How a potential on O6 polarizes the rest of sydnone

Sydnone, C₂H₂N₂O₂, is the planar ring O–N–NH–CH–C(O), numbered 1 to 5 in that order, with O6 on C5. The ring atoms lie on a circle in the yz plane, with z pointing from its centre to O1 and numbers increasing from +z towards +y, and outside bonds are radial. It has O1–N2 = 1.35, N2–N3 = 1.29, N3–C4 = 1.34, C4–C5 = 1.45, C5–O1 = 1.41, C5–O6 = 1.20, N–H = 1.01 and C–H = 1.09 Å. Ĥ is the Coulomb Hamiltonian of 8 π electrons (36 more are frozen) in 6 orbitals: π₁² π₂² π₃² π₄² of Hartree–Fock (RHF) in cc-pVDZ, and the 2 virtual π combinations closest to the STO-3G space. Its rounded integrals define a finite-basis problem, not the continuum one. Energies are in Eh, with totals counted from E(RHF) = −335.411 Eh. The Fock levels are π₁ −0.725 (32% on O1), π₂ −0.573 (38% on N3), π₃ −0.521 (41% on O6), π₄ −0.320 (42% on C4), π₅ 0.133 (35% on N2) and π₆ 0.311 (52% on C5). Percentages are uncertified weights of orbitals on atoms and, below, of vectors in excitations i → a of the RHF determinant (only the largest are listed).

ψ is the lowest of 105 ¹A′ states (in Cs), with energy E₀. Let O_b be the number of π electrons on atom b, in Löwdin-orthogonalized projections of the valence STO-3G functions. Adding −εO_a to Ĥ, where a is O6, changes ⟨O_b⟩ by εR_b to first order. Bound R_b, first when b is C4. Bounds are rounded outwards. Widths are taken from the printed bounds; other table entries, intermediate steps and diagnostics use unrounded values.

As an exception, the self-response's ratio to the uncoupled one comes from the printed numbers. Its range is rounded outwards.

R_b = 2⟨f|K⁻¹|g⟩, where K = Ĥ − E₀, and f and g are the parts of O_aψ and O_bψ orthogonal to ψ. An untimed diagonalization, then verified, supplies ψ and the gap in K ⪰ Δ for each symmetry in which f has a part:
symmetry | states | lowest state | Δ | f consists of | ‖f‖ | ‖g‖ | ⟨f, g⟩
¹A′ | 104 | 72% π₄ → π₅ | 0.250 | 40% π₃ → π₆ and 20% π₄ → π₆ | 0.5512 | 0.5927 | −0.0247

For any x and y, with residuals r = f − Kx and s = g − Ky, J = ⟨f, y⟩ + ⟨x, s⟩ is off by ⟨r|K⁻¹|s⟩. As ‖2K⁻¹ − 1/Δ‖ ≤ 1/Δ, R_b lies in 2J + (⟨r, s⟩ ± ‖r‖‖s‖)/Δ (Barnsley–Robinson). With x = y = 0 this is (−0.02471 ± 0.5512×0.5927)/0.250 ≈ [−1.41, 1.21]. Taking x = f/ω, with f's mean excitation energy ω = 0.495, and y likewise, gives −0.1587 + (0.009313 ± 0.1614×0.2035)/0.250 ≈ [−0.26, 0.01]. Later rows make J stationary in larger spaces: the span of O_cψ over all atoms c, or excitations of the determinant. Widths are relative to the uncertified R_b = −0.101.
x and y | dimension | ms | 2J | centre shift | ± | R_b | relative width | R_a
x = y = 0 | 0 | 1 | 0 | −0.099 | 1.307 | [−1.41, 1.21] | 2590% | [0.00, 2.44]
x ∝ f, y ∝ g | 1 | 1 | −0.159 | 0.037 | 0.131 | [−0.26, 0.01] | 267% | [1.22, 1.44]
span of all O_cψ | 5 | 1 | −0.131 | 0.014 | 0.094 | [−0.22, −0.02] | 198% | [1.27, 1.42]
singles | 8 | 1 | −0.101 | −0.073 | 0.725 | [−0.90, 0.56] | 1450% | [0.94, 2.36]
up to doubles | 44 | 1 | −0.094 | −0.021 | 0.368 | [−0.49, 0.26] | 743% | [1.16, 1.93]
up to triples | 84 | 2 | −0.103 | 0.002 | 0.056 | [−0.16, −0.04] | 119% | [1.30, 1.44]

2J is no bound off the diagonal: it is too high in the row 'up to doubles' and too low in 'x ∝ f, y ∝ g'. The 5 vectors made from the correlated ψ give an interval 3.8 times narrower than the 44 excitations of the determinant.

For all atoms, beside the uncertified sum over uncoupled RHF orbitals:
b | bonds from O6 | ⟨f, g⟩ | uncoupled | x ∝ f, y ∝ g | span of all O_cψ | up to triples | first of all the trial spaces to fix the sign
O6 | 0 | 0.3038 | 0.967 | [1.22, 1.44] | [1.27, 1.42] | [1.30, 1.44] | x ∝ f, y ∝ g
C5 | 1 | −0.2251 | −0.598 | [−0.87, −0.66] | [−0.83, −0.66] | [−0.802, −0.709] | x ∝ f, y ∝ g
O1 | 2 | −0.0343 | −0.152 | [−0.31, −0.14] | [−0.31, −0.18] | [−0.300, −0.214] | x ∝ f, y ∝ g
C4 | 2 | −0.0247 | −0.090 | [−0.26, 0.01] | [−0.22, −0.02] | [−0.16, −0.04] | span of all O_cψ
N2 | 3 | −0.0096 | −0.120 | [−0.23, 0.02] | [−0.22, −0.04] | [−0.19, −0.07] | span of all O_cψ
N3 | 3 | −0.0101 | −0.007 | [−0.21, 0.02] | [−0.19, −0.02] | [−0.19, −0.06] | span of all O_cψ

Alternation of the sign with the number of bonds provably fails at O1 and C4. By the best bounds on R_a, the self-response is 1.34 to 1.47 times the uncoupled one.